Four estimates tested against bounds for atoms coupled to cavities on a graph of seven sites and 13 bonds

The bonds ⟨ij⟩ are 1–2, 1–3, 1–4, 1–5, 2–6, 2–7, 3–4, 3–5, 3–7, 4–6, 4–7, 5–6, 5–7. N bosonic excitations hop by −Σ t(bᵢ†bⱼ + bⱼ†bᵢ). On sites 2 and 6 a two-level atom holds at most one, at energy δ, and elsewhere a cavity holds any number, at energy 0. On which side of the lowest eigenvalue E₀ do the usual estimates from three moments of a state φ fall?
  (a) N = 2; t = 1; δ = 2; φ is built from a configuration of lowest energy
  (b) N = 2; t = 3 on 2–6 and 1 elsewhere; δ = −4; φ is built from a configuration of lowest energy

Bounds are rounded outwards (lower ones down, upper ones up), while estimates and Ritz values are rounded to the nearest. Percentages come from the rounded numbers as printed.

(a) Use the symmetric wavefunction ψ of the N positions, labelled by the sites' occupations. A hop from a site with n bosons then carries a factor n. No off-diagonal element is positive, so by Perron–Frobenius some ground state is nonnegative and has every symmetry. Up to the site permutations (1 4 7 5)(2 6) and (1 7), the amplitudes (with their weights) are ψ₁ on 2000000 (4), ψ₂ on 1100000 (8), ψ₃ on 1010000 (8), ψ₄ on 1001000 (8), ψ₅ on 1000010 (8), ψ₆ on 1000001 (4), ψ₇ on 0110000 (4), ψ₈ on 0100010 (2), ψ₉ on 0020000 (1). The weight w counts the configurations that share an amplitude, times N!/Π nᵢ!. H is symmetric for the squared norm Σ wψ², and ⟨H⟩ = Σ wψ(Hψ)/Σ wψ². On the amplitudes, H acts as
  (Hψ)₁ = −2ψ₂ − 2ψ₃ − 4ψ₄
  (Hψ)₂ = −ψ₁ + 2ψ₂ − 3ψ₅ − ψ₆ − ψ₇
  (Hψ)₃ = −ψ₁ − 2ψ₃ − 2ψ₄ − ψ₆ − ψ₇ − ψ₉
  (Hψ)₄ = −2ψ₁ − 2ψ₃ − 2ψ₅ − 2ψ₆
  (Hψ)₅ = −3ψ₂ − 2ψ₄ + 2ψ₅ − ψ₇ − ψ₈
  (Hψ)₆ = −2ψ₂ − 2ψ₃ − 4ψ₄
  (Hψ)₇ = −2ψ₂ − 2ψ₃ − 2ψ₅ + ψ₇
  (Hψ)₈ = −4ψ₅ + 4ψ₈
  (Hψ)₉ = −8ψ₃

φ = (1, 0, 0, 0, 0, 0, 0, 0, 0) has Hφ = (0, −1, −1, −2, 0, 0, 0, 0, 0) and H²φ = (12, −2, 6, 2, 7, 12, 4, 0, 8). Its means of H, H² and H³ are 0/4, 48/4, −64/4, so its energy is η = 0, with variance σ² = 12 and third central moment κ = −16. In the span of φ and Hφ, the Ritz values are η + y ± √(y² + σ²) with y = κ/(2σ²), here −2/3 ± √(4/9 + 12) ≈ −4.194, 2.861, and φ's squared overlap with the lower state is p = [1 + y/√(y² + σ²)]/2 ≈ 0.406.

For any positive ψ, the lowest level is a weighted average of the entry-by-entry ratios Hψ/ψ, as the overlap of ψ with that nonnegative ground state shows. So the least ratio is a lower bound (Barta), while ⟨H⟩ is an upper bound. ψ = (32, 14, 36, 32, 14, 32, 16, 6, 41) gives Hψ = (−228, −94, −257, −228, −100, −228, −112, −32, −288), with ratios of about −7.125, −6.71, −7.14, −7.125, −7.14, −7.125, −7, −5.33, −7.02. The least gives E₀ ≥ −50/7 ≥ −7.1429, and ⟨H⟩ = (−29184 − 10528 − 74016 − 58368 − 11200 − 29184 − 7168 − 384 − 11808)/(4096 + 1568 + 10368 + 8192 + 1568 + 4096 + 1024 + 72 + 1681) ≤ −7.0975.

Hence −7.1429 ≤ E₀ ≤ −7.0975, a gap of 0.64% of the trial energy's depth below the best unsymmetrized configuration (at 0). Numerically (uncertified) E₀ ≈ −7.0993, so the lower bound has 96% of the slack.

Set against that enclosure, the estimates from φ (with the Ritz values and p unrounded) are
  Weinstein, η − σ: −3.464, above E₀
  Temple, η − σ²/(β − η) with the upper Ritz value for β: −4.194, above E₀
  Davidson, which multiplies the lower Ritz value's gain on η by 2 − p: −6.688, above E₀
  connected moments, η − σ⁴/κ: 9.000, above E₀
Temple's formula has returned the lower Ritz value, an upper bound: it needs a β that is at most the second level. Weinstein's interval η ± σ always holds some level, but here not the lowest.

(b) Now
  (Hψ)₁ = −2ψ₂ − 2ψ₃ − 4ψ₄
  (Hψ)₂ = −ψ₁ − 4ψ₂ − 5ψ₅ − ψ₆ − ψ₇
  (Hψ)₃ = −ψ₁ − 2ψ₃ − 2ψ₄ − ψ₆ − ψ₇ − ψ₉
  (Hψ)₄ = −2ψ₁ − 2ψ₃ − 2ψ₅ − 2ψ₆
  (Hψ)₅ = −5ψ₂ − 2ψ₄ − 4ψ₅ − ψ₇ − ψ₈
  (Hψ)₆ = −2ψ₂ − 2ψ₃ − 4ψ₄
  (Hψ)₇ = −2ψ₂ − 2ψ₃ − 2ψ₅ − 7ψ₇
  (Hψ)₈ = −4ψ₅ − 8ψ₈
  (Hψ)₉ = −8ψ₃

φ = (0, 0, 0, 0, 0, 0, 0, 1, 0) has Hφ = (0, 0, 0, 0, −1, 0, 0, −8, 0) and H²φ = (0, 5, 0, 2, 12, 0, 2, 68, 0). Its means of H, H² and H³ are −16/2, 136/2, −1184/2, so η = −8, with σ² = 4 and κ = 16. The Ritz values are −6 ± √(4 + 4) ≈ −8.828, −3.172, and p ≈ 0.854.

ψ = (17, 46, 14, 18, 51, 17, 51, 60, 10) gives Hψ = (−192, −524, −159, −198, −581, −192, −579, −684, −112), with ratios of about −11.29, −11.39, −11.36, −11, −11.39, −11.29, −11.35, −11.4, −11.2. The least gives E₀ ≥ −57/5 = −11.4, and ⟨H⟩ = (−13056 − 192832 − 17808 − 28512 − 237048 − 13056 − 118116 − 82080 − 1120)/(1156 + 16928 + 1568 + 2592 + 20808 + 1156 + 10404 + 7200 + 100) ≤ −11.3649.

Hence −11.4 ≤ E₀ ≤ −11.3649, a gap of 1.0% of the trial energy's depth below the best unsymmetrized configuration (at −8). Numerically E₀ ≈ −11.3658, so the lower bound has 97% of the slack.

Set against that enclosure, the estimates from φ (with the Ritz values and p unrounded) are
  Weinstein: −10.000, above E₀
  Temple: −8.828, above E₀
  Davidson: −8.950, above E₀
  connected moments: −9.000, above E₀